Stretching zero-point energy of dichloro(vinyl)silane

Consider the 8 bonds of dichloro(vinyl)silane (SMILES C=C[SiH](Cl)Cl), with the dihedral H–Si–C–C near 0°, leaving out all other motion: 1 and 2 are Si–Cl (2.076 Å, a = 1.51 Å⁻¹); 3 is C–Si (1.855 Å, a = 1.52 Å⁻¹); 4 is C–C (1.341 Å, a = 1.84 Å⁻¹); 5 is Si–H (1.482 Å, a = 1.48 Å⁻¹); 6 is C–H (1.097 Å, a = 1.93 Å⁻¹); 7 is C–H (1.096 Å, a = 1.92 Å⁻¹); 8 is C–H (1.096 Å, a = 1.92 Å⁻¹). With Δrᵢ a bond's extension and aᵢ its Morse parameter, let xᵢ = aᵢΔrᵢ ∈ ℝ, pᵢ = −i∂/∂xᵢ and yᵢ = 1 − exp(−xᵢ). Wilson's kinetic matrix and B3LYP/def2-SVP force constants, rounded and without couplings under 0.4%, give symmetric matrices g and f. In cm⁻¹, H = p·gp + y·fy, with

p·gp = 2.47(p₁² + p₂²) + 4.64p₃² + 9.51p₄² + 38p₅² + 67.5p₆² + 66.8(p₇² + p₈²) − 0.85p₁p₂ − 0.95(p₁p₃ + p₂p₃) − 0.86(p₁p₅ + p₂p₅) − 4.2p₃p₄ − 0.98p₃p₅ − 4p₃p₆ − 4.9p₄p₆ − 5.3(p₄p₇ + p₄p₈) − 4.5p₇p₈,
y·fy = 31500(y₁² + y₂²) + 34700y₃² + 71900y₄² + 34000y₅² + 36800y₆² + 37700y₇² + 37600y₈² + 3300(y₁y₂ + y₃y₄) + 2000(y₁y₃ + y₂y₃) + 740(y₁y₅ + y₂y₅) + 500y₃y₅ + 450y₃y₆ + 990y₄y₆ + 1300y₄y₇ + 1600y₄y₈.

Bound its lowest eigenvalue E. All claims are about this model, not about experiment.

Bounds, including any figure marked "at least", are rounded outwards (lower ones down, upper ones up); within lower bounds, ε and d·η/2 are rounded up, and the bonds' energies down. The percentages below come from the printed numbers.

Uncoupled, each bond would be a Morse oscillator with energy √(gᵢᵢfᵢᵢ) − gᵢᵢ/4, in all 2·278.318 + 400.098 + 824.526 + 1127.162 + 1559.196 + 1570.234 + 1568.128 = 7605.980. Since |2gᵢⱼpᵢpⱼ| ≤ ε(gᵢᵢpᵢ² + gⱼⱼpⱼ²) for ε = |gᵢⱼ|/√(gᵢᵢgⱼⱼ), and likewise for f, paying for the cross terms leaves the shares (0.641, 0.641, 0.25, 0.374, 0.873, 0.789, 0.86, 0.86) of the gᵢᵢ and (0.904, 0.904, 0.889, 0.927, 0.968, 0.983, 0.987, 0.984) of the fᵢᵢ. So E ≥ 2·211.93 + 188.87 + 486 + 1036.6 + 1374.69 + 1447.7 + 1443.54 = 6401.26, and with one quantum in bond 3 the next level is at least 6777.28.

Completing a square with any vector field F(x) gives p·gp ≥ div F − F·g⁻¹F. Take F = N(y − η) for a matrix N with diagonal d, so that div F = Σdᵢ(1 − yᵢ), and put η = f⁻¹d/2. What remains is a quadratic form, and

E ≥ tr N − d·η/2 whenever f − Nᵀg⁻¹N ⪰ 0.

For N = diag(215.7, 215.7, 205.3, 543.3, 1095, 1443.8, 1487.5, 1486.8) that matrix has the pivots 11400, 10800, 23000, 33400, 1730, 2950, 2810, 3.93, and E ≥ 6693.1 − 53.94. The choice N = √(gf) makes the matrix vanish. Its trace is half the sum of the harmonic frequencies 497.8, 587.9, 752.1, 1638.1, 2273.1, 3124.2, 3157.2, 3224.8, which before their rounding is at least 7627.59. It has d = (275.09, 275.09, 384.38, 813.66, 1136.44, 1574.41, 1585.35, 1583.18) and η = (0.00382, 0.00382, 0.00482, 0.00498, 0.0166, 0.0213, 0.0209, 0.0209), whose unrounded values give d·η/2 ≤ 63.38.

From above, take the product of exp(−bᵢ(1 − mᵢ)xᵢ + bᵢyᵢ), with b = (112.9, 112.9, 86.48, 86.95, 29.91, 23.35, 23.76, 23.72) and means ⟨y⟩ = m = (0.00387, 0.00387, 0.00506, 0.00506, 0.0166, 0.0213, 0.021, 0.021). Its energy is 3771.42 (kinetic) + 3771.69 (variances) + 63.76 (m·fm). Ritz's method multiplies it by polynomials in y. Each distance below is to the best opposite bound, 7564.21 or 7564.34, relative to the anharmonic correction 63.38.

method | bound | distance | time
N diagonal | ≥ 6639.16 | 1460% | 40 ms
N on bonds that meet (32 entries) | ≥ 7553.6 | 17% | 80 ms
N full (64 entries) | ≥ 7564.21 | 0.21% | 30 ms
degree 0 (1 function) | ≤ 7606.9 | 67% | 50 ms
degree 2 (45 functions) | ≤ 7566.2 | 3.1% | 60 ms
degree 4 (495 functions) | ≤ 7564.42 | 0.33% | 100 ms
degree 6 (3003 functions) | ≤ 7564.34 | 0.21% | 300 ms

Temple's inequality cannot start, since 6777.28 is 787 below the trial energy. So 7564.21 ≤ E ≤ 7564.34 for dichloro(vinyl)silane, and the uncoupled value is too high by at least 41.

Forcing some entries of N to zero, and maximizing its trace again, shows what the 5 kinds of pair with the largest |NᵢⱼNⱼᵢ| are worth; the loss is the fall in the lower bound. Couplings are relative to the geometric mean of the diagonal, and the correlation of the y's is the Ritz state's.

pairs | bonds | in g | in f | correlation | loss
(3,4) | C–Si, C–C | −0.316 | 0.033 | −0.173 | 170
(4,7) | C–C, C–H | −0.105 | 0.012 | −0.057 | 95
(4,6) | C–C, C–H | −0.097 | 0.010 | −0.052 | 93
(4,8) | C–C, C–H | −0.105 | 0.015 | −0.058 | 91
(3,6) | C–Si, C–H | −0.113 | 0.006 | −0.052 | 81

For other masses, recalculate the full N, and the Ritz value at degree 6 with b and m adapted to the new g. A deuteron on bond 5 makes g₅₅ = 19.69 and 7249.53 ≤ E ≤ 7249.66. A deuteron on bond 6 makes g₆₆ = 36.37 and 7148.28 ≤ E ≤ 7148.42. A deuteron on bond 7 makes g₇₇ = 35.99 and 7147.10 ≤ E ≤ 7147.24. A deuteron on bond 8 makes g₈₈ = 35.99 and 7147.62 ≤ E ≤ 7147.76. In this model deuterium therefore prefers bond 7 (C–H), by at least 0.38 cm⁻¹.

Gaps and ratios use the printed bounds unless stated. Intermediate decimals and uncertified values are each rounded from full precision. The final lower bound is that of the full N, kept to eight decimals.